Casimir bounds for a Heisenberg magnet on an infinite decorated chain of four sites per cell

Site i has spin sᵢ and spin vector Sᵢ (ħ = 1). H is the sum of h over all shifts of the site numbers by multiples of 4. Enclose the ground-state energy per cell, e₀, for
  (a) h = S₁·S₂ + S₁·S₅ + 2S₂·S₃ + 2S₂·S₄ + 2S₄·S₅ + 2S₄·S₈, with spin 3/2 on sites 1, 2 and 4; 2 on site 3
  (b) h = 2S₁·S₂ + 3S₁·S₅ + S₂·S₃ + 2S₂·S₄ + 2S₄·S₅ + S₄·S₈, with all spins 1
  (c) h = S₁·S₂ + S₁·S₅ + S₂·S₃ + S₂·S₄ + S₄·S₅ + S₄·S₈, with spin 1/2 on sites 1 and 3; 3/2 on sites 2 and 4

(a) Giving each term its own lowest eigenvalue, e₀ ≥ −39. Larger blocks can do better, and the addition of angular momenta solves some of them. Translates of a term count as the same term.

If the spins of two groups of sites add up to p ≥ q, the scalar product of their spin vectors is at least −q(p + 1). Allowing stars (a site with some of its neighbours), write h as the sum of the left sides in
  (3/2)S₂·S₃ ≥ −(3/2)·(3/2)·3 = −27/4
  (1/2)S₅·(S₁ + S₄ + S₆ + S₉) ≥ −(1/2)·(3/2)·7 = −21/4
  (1/2)S₂·(S₁ + S₃ + S₄) ≥ −(1/2)·(3/2)·6 = −9/2
  (1/2)S₄·(S₂ + S₅) ≥ −(1/2)·(3/2)·4 = −3
  S₈·(S₄ + S₆ + S₉ + S₁₂) ≥ −(3/2)·7 = −21/2
The shared terms add up: 3/2 + 1/2 = 2 for S₂·S₃; (1/2)·2 = 1 for S₁·S₅; 1/2 + 1/2 + 1 = 2 for S₄·S₅, S₂·S₄; 1/2 + 1/2 = 1 for S₁·S₂; 1·2 = 2 for S₄·S₈. So e₀ ≥ −30. Allowing bipartite blocks (two groups with every bond between them) gains nothing.

For an upper bound, take the state, repeated every eight sites, with
  S₅ + S₇ + S₈ (spin 5) and S₆ coupled to spin 7/2 down, with scalar product −9 and ⟨S₅ᶻ⟩ = ⟨S₈ᶻ⟩ = −7/5, ⟨S₆ᶻ⟩ = 7/6, ⟨S₇ᶻ⟩ = −28/15
  S₁ᶻ = S₄ᶻ = 3/2, S₂ᶻ = −3/2, S₃ᶻ = 2
In a group of sites at its largest spin p, Sᵢ acts as sᵢ/p times the group's spin, and an inner bond gives sᵢsⱼ. The moments follow from a rule: if spins p and q are coupled to total spin S with Sᶻ = S, the first has the mean z component [S(S+1) + p(p+1) − q(q+1)]/(2S + 2). A bond between separate factors of the state gives ⟨Sᵢᶻ⟩⟨Sⱼᶻ⟩. Two cells give e₀ ≤ [(3/2)·(−3/2) + (3/2)·(−7/5) + 2·(−3/2)·2 + 2·(−3/2)·(3/2) + 2·(3/2)·(−7/5) + 2·(3/2)·(−7/5) − 27/10 + (−7/5)·(3/2) + 2·(−18/5) + 2·(−27/10) + 2·(−7/5)·(3/2) + 2·(−7/5)·(3/2)]/2 = −24.525.

Hence −30 ≤ e₀ ≤ −24.525, a gap of 22% of the trial energy's depth below the spectrum's mean (at 0).

(b) Term by term, e₀ ≥ −22.

Allowing stars, write h as the sum of the left sides in
  (1/2)S₂·S₄ ≥ −(1/2)·1·2 = −1
  (3/2)S₅·(S₁ + S₄ + S₆ + S₉) ≥ −(3/2)·1·5 = −15/2
  (1/2)S₂·(S₃ + S₄) ≥ −(1/2)·1·3 = −3/2
  (1/2)S₂·(S₁ + S₃ + S₄) ≥ −(1/2)·1·4 = −2
  (1/2)S₈·(S₄ + S₆ + S₉ + S₁₂) ≥ −(1/2)·1·5 = −5/2
Here 1/2 + 1/2 + 1/2 + 1/2 = 2 for S₂·S₄; (3/2)·2 = 3 for S₁·S₅; 3/2 + 1/2 = 2 for S₄·S₅, S₁·S₂; 1/2 + 1/2 = 1 for S₂·S₃; (1/2)·2 = 1 for S₄·S₈. So e₀ ≥ −29/2 = −14.5. Allowing bipartite blocks gains nothing.

For an upper bound, take the state, repeated every eight sites, with
  S₁ + S₃ + S₄ + S₆ (spin 4) and S₂ + S₅ (spin 2) coupled to spin 2 down, with scalar product −10 and ⟨S₁ᶻ⟩ = ⟨S₃ᶻ⟩ = ⟨S₄ᶻ⟩ = ⟨S₆ᶻ⟩ = −5/6, ⟨S₂ᶻ⟩ = ⟨S₅ᶻ⟩ = 2/3
  S₇ᶻ = S₈ᶻ = 1
Two cells give e₀ ≤ [2·(−5/4) + 3·(−5/4) − 5/4 + 2·(−5/4) + 2·(−5/4) − 5/6 + 2·(−5/4) + 3·(2/3)·(−5/6) − 5/6 + 2·(−5/6) + 2·(−5/6) − 5/6]/2 = −45/4 = −11.25.

Hence −14.5 ≤ e₀ ≤ −11.25, a gap of 29% of the trial energy's depth below the spectrum's mean (at 0).

(c) Term by term, e₀ ≥ −12.

Allowing stars, write h as the sum of the left sides in
  (1/2)S₂·S₃ ≥ −(1/2)·(1/2)·(5/2) = −5/8
  (1/2)S₅·(S₁ + S₄ + S₆ + S₉) ≥ −(1/2)·(1/2)·5 = −5/4
  (1/2)S₂·(S₁ + S₃ + S₄) ≥ −(1/2)·(3/2)·(7/2) = −21/8
  (1/2)S₈·(S₄ + S₆ + S₉ + S₁₂) ≥ −(1/2)·(3/2)·6 = −9/2
Here 1/2 + 1/2 = 1 for S₂·S₃, S₄·S₅, S₁·S₂, S₂·S₄; (1/2)·2 = 1 for S₁·S₅, S₄·S₈. So e₀ ≥ −9. Allowing bipartite blocks gains nothing.

For an upper bound, take the state, repeated every eight sites, with
  S₃ and S₂ coupled to spin 1 up, with scalar product −5/4 and ⟨S₂ᶻ⟩ = 5/4, ⟨S₃ᶻ⟩ = −1/4
  S₁ᶻ = −1/2, S₄ᶻ = S₆ᶻ = −3/2, S₅ᶻ = S₇ᶻ = 1/2, S₈ᶻ = 3/2
Two cells give e₀ ≤ [(−1/2)·(5/4) + (−1/2)·(1/2) − 5/4 + (5/4)·(−3/2) + (−3/2)·(1/2) + (−3/2)·(3/2) + (1/2)·(−3/2) + (1/2)·(−1/2) + (−3/2)·(1/2) + (−3/2)·(3/2) + (3/2)·(−1/2) + (3/2)·(−3/2)]/2 = −7.

Hence −9 ≤ e₀ ≤ −7, a gap of 29% of the trial energy's depth below the spectrum's mean (at 0).